Exactly solvable pieces for the mixed-spin (1, 1/2) Heisenberg model on a modulated square-octagon lattice, J = (1, 1/4, 1, 1/3)

Spins 1 (A, C and D sites) and 1/2 (B sites) sit on an infinite square-octagon lattice with a periodic pattern of couplings. Its 2D cell has eight sites (A1, A2, B1, B2, C1, C2, D1, D2), and C2(−1,−1) is C2 shifted by (−1,−1) cells. Each cell's twelve bonds form four symmetry classes:
class 1, J₁ = 1: A1–B1, A1–B2, A2–B1, A2–B2 (making squares)
class 2, J₂ = 1/4: A1–C2(−1,−1), A2–C1 (making dimers)
class 3, J₃ = 1: C1–D1, C1–D2, C2–D1, C2–D2 (making squares)
class 4, J₄ = 1/3: B1–D2(0,−1), B2–D1(−1,0) (making dimers)
H = Σ J Sᵢ·Sⱼ counts each bond once, with ħ = 1. Bound the ground-state energy per site, e.

Decimal bounds are rounded outwards (lower ones down, upper ones up). Gaps and percentages come from the printed numbers.

Let cₖ be the mean of ⟨S·S⟩ over class k. The classes have 1/2, 1/4, 1/2 and 1/4 bonds per site, so e = (1/2)c₁ + (1/16)c₂ + (1/2)c₃ + (1/12)c₄. An operator inequality on a small piece, averaged over its symmetry copies, constrains c₁, c₂, c₃ and c₄ in any state. Minimizing e under such constraints gives a lower bound. A piece's sites are numbered as listed, and a sum of spins shares its letter with its quantum number.

Single bonds allow −1 ≤ c₁, c₄ ≤ 1/2 for spins 1/2 and 1 and −2 ≤ c₂, c₃ ≤ 1 for spins 1 and 1, so e ≥ −41/24, with the optimum c = (−1, −2, −2, −1).

Stars.
(a) On the two-arm star {B1, A1, A2}, K = S₂+S₃ and T = S₁+K give S₁·K = (1/2)T(T+1) − (1/2)K(K+1) − 3/8, with minimum −3/2 at (K, T) = (2, 3/2) (next −1 at (1, 1/2), then 0 at (0, 1/2)). Its two bonds of class 1 give 2c₁ ≥ −3/2, which the last optimum's −2 violates.
(b) On the two-arm star {C1, D1, D2}, K = S₂+S₃ and T = S₁+K give S₁·K = (1/2)T(T+1) − (1/2)K(K+1) − 1, with minimum −3 at (K, T) = (2, 1) (next −2 at (1, 0), then −1 at (1, 1) and (2, 2)). Its two bonds of class 3 give 2c₃ ≥ −3, which the last optimum's −4 violates.
(c) On the three-arm star {B1, A1, A2, D2(0,−1)}, K = S₂+S₃+S₄ and T = S₁+K give S₁·K = (1/2)T(T+1) − (1/2)K(K+1) − 3/8, with minimum −2 at (K, T) = (3, 5/2) (next −3/2 at (2, 3/2), then −1 at (1, 1/2)). Its bonds 1–2, 1–3 (class 1) and 1–4 (class 4) give 2c₁ + c₄ ≥ −2, which the last optimum's −3 violates.
(d) On the three-arm star {C1, A2, D1, D2}, K = S₂+S₃+S₄ and T = S₁+K give S₁·K = (1/2)T(T+1) − (1/2)K(K+1) − 1, with minimum −4 at (K, T) = (3, 2) (next −3 at (2, 1), then −2 at (1, 0)). Its bonds 1–2 (class 2) and 1–3, 1–4 (class 3) give c₂ + 2c₃ ≥ −4, which the last optimum's −6 violates.
By (a), (b), (c) and (d), e = (1/6)(2c₁) + (3/16)(2c₃) + (1/12)(2c₁ + c₄) + (1/16)(c₂ + 2c₃) ≥ −1/4 − 9/16 − 1/6 − 1/4 = −59/48, now at c = (−3/4, −1, −3/2, −1/2).

Complete multipartite pieces.
(e) On the square {B1, B2, A1, A2} (opposite corners first), K = S₁+S₂, L = S₃+S₄ and T = K+L give K·L = (1/2)T(T+1) − (1/2)L(L+1) − (1/2)K(K+1), with minimum −3 at (K, L, T) = (1, 2, 1) (next −2 at (1, 1, 0)). Its four bonds of class 1 give 4c₁ ≥ −3, which the last optimum's −3 just meets.
They gain nothing, as c = (−3/4, −1, −3/2, −1/2) still satisfies both inequalities kept for these pieces. The other is 4c₃ ≥ −6, from equal weights on the square {C1, C2, D1, D2} (opposite corners first).

Trial states give upper bounds.
Put B1, B2, C1 and C2 down and A1, A2, D1 and D2 up in every cell. Then 4 of 4, 2 of 2, 4 of 4 and 2 of 2 bonds are antiparallel, so c = (−1/2, −1, −1, −1/2) and e ≤ −41/48 < −0.8541.
On each antiparallel bond of class 1 or 3, with i up and j down, now apply exp(−2iθ SˣᵢSʸⱼ), and write s = sin θ, u = cos θ. These gates commute, and a partner of spin S shortens a site's mean spin by u^(2S). Summing 2S over a site's partners gives m = 2 (A1, A2) and 4 (B1, B2, C1, C2, D1, D2). With g = uᵐ⁻¹, a gated bond's ⟨S·S⟩ is multiplied by gᵢgⱼ + s(gᵢ + gⱼ), and any other's by u^(2S) for each partner that its ends don't share:
  c₁ = −(1/2)u⁴ − (1/2)su − (1/2)su³
  c₂ = −u⁶
  c₃ = −u⁶ − 2su³
  c₄ = −(1/2)u⁸
At s = 0.26, c ≈ (−0.67726, −0.81060, −1.27877, −0.37790) and e ≤ −1.0601.
Or isolate the square {B1, B2, A1, A2} and the square {C1, C2, D1, D2}, repeated in every cell. Rotation-averaged ground states make all other bonds vanish. On {B1, B2, A1, A2}, the levels are those of (e). On {C1, C2, D1, D2}, K = S₁+S₂, L = S₃+S₄ and T = K+L give K·L = (1/2)T(T+1) − (1/2)L(L+1) − (1/2)K(K+1), with minimum −6 at (K, L, T) = (2, 2, 0). So e ≤ (−3 − 6)/8 = −9/8 = −1.125.

Each row keeps the pieces above it, except in the last column. Gaps run from the exact fractions above to the −9/8 of the product of pieces, relative to its magnitude.
pieces added | inequalities kept for these pieces (the strongest for each left side) | e ≥ | gap | e ≥ from these and single bonds
single bonds | 8 | −1.7084 | 52% | −1.7084
stars | 10 | −1.2292 | 9.3% | −1.2292
complete multipartite pieces | 2 | −1.2292 | 9.3% | −1.3334
The last column also rests on:
  for complete multipartite pieces, e = (1/16)c₂ + (1/12)c₄ + (1/8)(4c₁) + (1/8)(4c₃) ≥ −1/8 − 1/12 − 3/8 − 3/4 = −4/3
Of the inequalities kept in all rows together, six aren't printed above, as no bound in the table needs them.

So −1.2292 ≤ e ≤ −1.1250. The product of pieces, with c = (−3/4, 0, −3/2, 0), leaves slack 0 in (a), 0 in (b), 1/2 in (c) and 1 in (d). Multiplied by 1/6, 3/16, 1/12 and 1/16, that is 0%, 0%, 40% and 60% of the gap of 5/48. With e ≤ −9/8, single bonds and the lettered inequalities force −0.750 ≤ c₁ ≤ −0.458; −1.556 ≤ c₂ ≤ 0.667; −1.500 ≤ c₃ ≤ −1.222. Separable pairs have c₃ ≥ −1, so there are entangled bonds in class 3.

Varying J₄ alone also uses:
  2c₃ + c₄ ≥ −7/2, from equal weights on the three-arm star {D1, B2(1,0), C1, C2}
The bound is then a broken line:
J₄ | optimal c | e ≥
0 to 7/4 | (−3/4, −1, −3/2, −1/2) | −19/16 − (1/8)J₄
7/4 to 2 | (−1/2, −3/2, −5/4, −1) | −31/32 − (1/4)J₄